Chiral XY chain with a biquadratic coupling in the potential 0.3(1 − cos x) + 0.4(1 − cos 3x)

An infinite classical chain has planar spins at angles xᵢ, and H = Σ [W(xᵢ₊₁ − xᵢ) + V(xᵢ)], with W(d) = 1 − cos(d − a) + 0.2(1 − cos 2d) and V(x) = 0.3(1 − cos x) + 0.4(1 − cos 3x). Bound the least energy per site, E₀, over all configurations and mean twists, for a = 40°, 55°, 80°, 115°, 130° and 165°.

Bounds are rounded outwards (lower ones down, upper ones up). Gaps come from the printed bounds.

Give the link from x to y the energy W(y − x) + (V(x) + V(y))/2 + u(y) − u(x). For any bounded u the last two terms telescope, so the cheapest link bounds E₀ from below. The symmetry (x, y) → (−y, −x) allows an odd u, so take u = Σ bₘ sin mx, with m = 1 to n. A linear program chooses the bₘ, and interval arithmetic on a refined grid, with a bound on the curvature between its points, proves each minimum. By periodicity only |y − x − a| ≤ π matters.

For a = 40°, the trial state, from a search of periodic ones, has every x = 0°. It gives E₀ ≤ 0.23396, while states with mean steps of 51.4° and 60° lie 216% and 241% higher (such comparisons use unrounded energies, and omit rivals with periods over 7 sites, which can lie closer or slightly lower). With u = 0 a cheapest link runs from about −7° to 7°, and changes sin x by 0.24, which a chain cannot do on average. Percentages are relative to the upper bound.

n | bₘ | lower bound | gap
0 | – | 0.1533 | 34%
1 | 0.65 | 0.23394 | 0.0085%

For a = 55°, the trial state has every x = 0°. It gives E₀ ≤ 0.42643, while states with mean steps of 51.4° and 60° lie 71% and 78% higher. With u = 0 a cheapest link runs from about −10° to 10°, and changes sin x by 0.35.

n | bₘ | lower bound | gap
0 | – | 0.285 | 33%
1 | 0.52 | 0.4075 | 4.4%
2 | 0.6, 0.1 | 0.42634 | 0.021%

For a = 80°, the trial state takes x = −11.9°, 11.9°, 117.5°, 242.5° and repeats 360° further on, a mean step of 90°. It gives E₀ ≤ 0.76394, while states with mean steps of 72° and 60° lie 0.088% and 1.2% higher. With u = 0 a cheapest link runs from about −14° to 14°, and changes sin x by 0.48. A step is skipped if the linear program's unrounded optimum gains under 0.1% on the step before.

n | bₘ | lower bound | gap
0 | – | 0.584 | 24%
1 | 0.18 | 0.6645 | 13%
2 | 0.235, 0.101 | 0.7497 | 1.9%
3 | – | gains under 0.1% | –
5 | not listed | 0.76020 | 0.49%
8 | not listed | 0.76180 | 0.28%

For a = 115°, the trial state takes x = 117.2°, 242.8°, 360° and repeats 360° further on, a mean step of 120°. It gives E₀ ≤ 0.59957, while states with mean steps of 102.9° and 144° lie 18% and 30% higher. With u = 0 a cheapest link runs from about −122° to 5°, and changes sin x by 0.94.

n | bₘ | lower bound | gap
0 | – | 0.5148 | 14%
1 | 0.069 | 0.5780 | 3.6%
2 | 0.0537, −0.0191 | 0.5788 | 3.5%
3 | 0.0660, −0.0189, 0.0844 | 0.59945 | 0.020%

For a = 130°, the trial state takes x = 117.2°, 242.8°, 360° and repeats 360° further on, a mean step of 120°. It gives E₀ ≤ 0.61094, while states with mean steps of 144° and 154.3° lie 14% and 20% higher. With u = 0 a cheapest link runs from about −126° to 9°, and changes sin x by 0.97.

n | bₘ | lower bound | gap
0 | – | 0.475 | 22%
1 | 0.056 | 0.5285 | 13%
2 | 0.0416, −0.0221 | 0.5296 | 13%
3 | 0.065, −0.020, 0.172 | 0.61092 | 0.0033%

For a = 165°, the trial state takes x = 138.5°, 338.7° and repeats 360° further on, a mean step of 180°. It gives E₀ ≤ 0.61250, while states with mean steps of 154.3° and 144° lie 10% and 20% higher. With u = 0 a cheapest link runs from about −135° to 18°, and changes sin x by 1.0.

n | bₘ | lower bound | gap
0 | – | 0.508 | 17%
1 | 0.032 | 0.5395 | 12%
2 | 0.02, −0.03 | 0.5412 | 12%
3 | 0.007, −0.066, 0.037 | 0.5950 | 2.9%
5 | not listed | 0.60401 | 1.4%
8 | not listed | 0.61237 | 0.021%

The lower bounds took 6 s.